Three different atoms in a one-dimensional trap

Atoms A, B and C of masses 6, 1 and 1 move on a continuous line, each in a harmonic trap with ħ = ω = 1. Pairs repel by gδ(x − x′), with g(AB) = 1, g(AC) = 3 and g(BC) = 2. E is the lowest level of even parity of the internal motion, without the centre of mass's ½.

Bounds are rounded outwards (lower ones down, upper ones up). Gaps come from the printed numbers.

In mass-scaled coordinates this is a plane oscillator, where a pair of reduced mass μ makes a δ line of strength γ = g√μ: 1√(6/7) = 0.92582 for AB, 3√(6/7) = 2.7775 for AC and 2√(1/2) = 1.4142 for BC. Each ordering fills a wedge of angle φ, with cos²φ = (6/7) × (6/7)/6² = 1/49 (81.79°) for BAC, cos²φ = (6/7) × (1/2)/1² = 3/7 (49.11°) for ABC and cos²φ = (6/7) × (1/2)/1² = 3/7 (49.11°) for ACB. Free levels are 1, 3, 3, 3, 5, 5, 5, 5, …, and hard cores on all three pairs give 1 + 180°/81.79° in BAC, so 1 ≤ E ≤ 3.201.

In the free state with (0, 0) quanta along and across AB, √π V = 0.92582 + 2.7775 + 1.4142 ≈ 5.118, so first order estimates 1 + 5.118/√π = 3.888, beyond even the hard-core value.

Weinstein weakens each line by letting it act on only n Hermite modes. With G their free resolvent, each negative eigenvalue of 1/γ + G(ε) is a level lifted above ε. Take ε = 2.14 and the mode exp(−x²/2), which leaves 1.64 for the motion across. On one line G = Γ(−0.57)/2Γ(−0.07) = 0.1210. Between lines √π G = Σⱼ C(2j, j) 4⁻ʲ cos²ʲφ/(2j + 1 − ε):
AB and AC: −1/1.14 + (1/98)/0.86 + (3/19208)/2.86 + 2.66×10⁻⁶/4.86 + 4.74×10⁻⁸/6.86 + …, so the whole series gives G = −0.4882
AB and BC: −1/1.14 + (3/14)/0.86 + (27/392)/2.86 + (135/5488)/4.86 + 0.00922/6.86 + …, so G = −0.3368
AC and BC: −1/1.14 + (3/14)/0.86 + (27/392)/2.86 + (135/5488)/4.86 + 0.00922/6.86 + …, so G = −0.3368.
On AB, AC and BC, 1/γ + G = [[1.0801 + 0.1210, −0.4882, −0.3368], [−0.4882, 0.3600 + 0.1210, −0.3368], [−0.3368, −0.3368, 0.7071 + 0.1210]], with eigenvalues −0.013, 1.03 and 1.49. Of one free level under 2.14, none can stay, so E ≥ 2.14. At 2.19, [[1.244, −0.467, −0.307], [−0.467, 0.524, −0.307], [−0.307, −0.307, 0.871]] lifts zero of one, too few.

Rayleigh–Ritz with polynomials in each wedge's polar coordinates gives upper bounds. Gaps are relative to the shift from 1, about 1.38.
n | trial functions | lower | upper | gap | time
1 | 7 | 2.14 | 2.42 | 20% | 0.13 s
2 | 19 | 2.352 | 2.378 | 1.9% | 0.14 s
4 | 61 | 2.3719 | 2.3767 | 0.35% | 0.17 s
8 | 127 | 2.3753 | 2.3766 | 0.094% | 0.24 s
16 | 271 | 2.37622 | 2.37659 | 0.027% | 0.46 s
32 | 433 | 2.37646 | 2.37659 | 0.0094% | 1.2 s
So 2.37646 ≤ E ≤ 2.37659. Eight modes give 1.992 without AB (whose trial ⟨V⟩ is 0.258), 1.781 without AC (whose trial ⟨V⟩ is 0.199) and 2.035 without BC (whose trial ⟨V⟩ is 0.150).

The same methods enclose the other low levels of this symmetry.
level | free | bounds (lower at n = 8) | all cores hard
second | 3 | [3.441933, 3.442014] | 1 + 180°/49.11° ≈ 4.665 in ABC
third | 3 | [3.892149, 3.892181] | 1 + 180°/49.11° ≈ 4.665 in ACB
fourth | 3 | [4.2442, 4.2476] | 3 + 180°/81.79° ≈ 5.201 in BAC
fifth | 5 | [5.068402, 5.068404] | 1 + 360°/81.79° ≈ 5.402 in BAC
sixth | 5 | [5.38954, 5.38973] | 3 + 180°/49.11° ≈ 6.665 in ABC

Scaling all couplings:
g(AB), g(AC), g(BC) | lower at n = 16 | upper
0.1, 0.3, 0.2 | 1.2628161 | 1.2628230
0.5, 1.5, 1 | 1.94597 | 1.94618
2, 6, 4 | 2.74420 | 2.74454
10, 30, 20 | 3.10897 | 3.10909